Ground state of 10 particles with the Coulomb repulsion 1/r on an open cylinder

10 identical classical particles lie on the cylinder ρ = 1, 0 ≤ z ≤ 4 (ρ is the distance from the z axis). Each of the 45 pairs adds v = 1/r, with r the straight-line distance. Enclose the lowest energy E₀ over all configurations.

Bounds, including the cost of any other n, are rounded outwards (lower ones down, upper ones up). Gaps come from the printed bounds, and shares of the gap are rounded so that they add up.

The tangent in r² at r = 3.33 gives v ≥ 0.45045 − 0.013541r² (rounded outwards). All points lie in a ball of squared radius 5, so Σ_pairs r² ≤ 500, and E₀ ≥ 13.49. A regular 10-gon at ρ = 1 has the distances 0.618, 1.176, 1.618, 1.902, 2. Unrounded, they give v = 1.62, 0.851, 0.618, 0.526, 0.500, so E₀ ≤ 38.7.

The best of 600 numerical descents (point group D2h), with its particles grouped by place on the meridian, and with distances and energies from the unrounded positions:
particles | ρ | z | azimuths φ (°) | nearest r | Σv within
4 | 1 | 0 | 0 92 180 272 | 1.39 | 3.829695
2 | 1 | 2 | 46 226 | 2 | 0.500000
4 | 1 | 4 | 0 92 180 272 | 1.39 | 3.829695
Pairs between rows add 3.334365 (1 with 2), 3.780056 (1 with 3), 3.334365 (2 with 3). The total, verified and rounded up, gives E₀ ≤ 18.60818.

Let K(x, x′) = Σ_m K_m(s, s′) cos m(φ − φ′), s being the place on the meridian. If each K_m is a positive semidefinite form in a few functions of s, then Σ_ij K, with i = j included, is a sum of squares. Subtracting it and sharing the one-body terms among the pairs gives E₀ ≥ 45 min [v − 2K(x, x′) + W(x) + W(x′)] with W = −K(x, x)/9. With functions adapted to the trial configuration above, a semidefinite program picks K at sampled positions, and the minimum is then bounded rigorously on small cells that cover all positions. Its dual, the relaxed optimum, is a pair distribution that no configuration need have. The table gives its (uncertified) particle count and mean z in zones cut midway between the rows above. Gaps are relative to 10a|v′(a)| = 7.19, with a = 1.39 the median nearest distance.
functions for m = 0, 1, … | relaxed optimum | lower bound | gap | seconds
4 2 | 4.2 at ≈0, 1.59 at 2, 4.21 at 4 | 17.47 | 16% | 6.9
5 3 1 | 3.99 at ≈0, 2.01 at 2, 4 at 4 | 18.155 | 6.3% | 6.5
6 5 4 2 | 3.89 at ≈0, 2.23 at 2, 3.88 at 4 | 18.5933 | 0.21% | 7.5
8 7 6 5 4 1 | 3.9 at ≈0, 2.2 at 2, 3.9 at 4 | 18.5962 | 0.17% | 7.8
11 10 9 9 7 6 4 | 3.91 at ≈0, 2.18 at 2, 3.91 at 4 | 18.59885 | 0.13% | 9.2

A harmonic costs nothing on a thin ring where its own sum vanishes. On the trial's first row of 4, the unrounded angles give Σ_ij cos m(φ − φ′) = 0, 0.02, 0, 15.92, 0, 0.17 for m = 1 to 6. Of the best kernel's gap of 0.00933 (with shares from unrounded values), 83% is the trial's Σ_ij K, led by m = 0 (52%), m = 2 (14%), m = 4 (11%) and m = 6 (6%). Passing from sampled positions to whole cells loses 6%, and the rest is pairs above the minimum.

The number n of particles with 1 < z < 3 is 2 in the trial and 2.18 in the best kernel's relaxed optimum. Once n is fixed, pairs with two, one or no particles there can have separate minima. For n = 2 a new kernel gives 1 × 0.32161642 + 16 × 0.4126506 + 28 × 0.41726324 ≥ 18.60739. One more kernel is made for n = 0 to 1 together and one for n = 3 to 10 together (29 s in all), and each n takes the best bound from any kernel, the earlier ones included:
n | E, at least
0 | 19.00594
1 | 18.82430
2 | 18.60739
3 | 18.72742
4 | 19.01998
5 to 10 | 19.28998
Every ground state thus has n = 2, and any other n costs at least 0.11 more. In all, 18.60739 ≤ E₀ ≤ 18.60818, a gap of 0.011% against the tangent's 71%.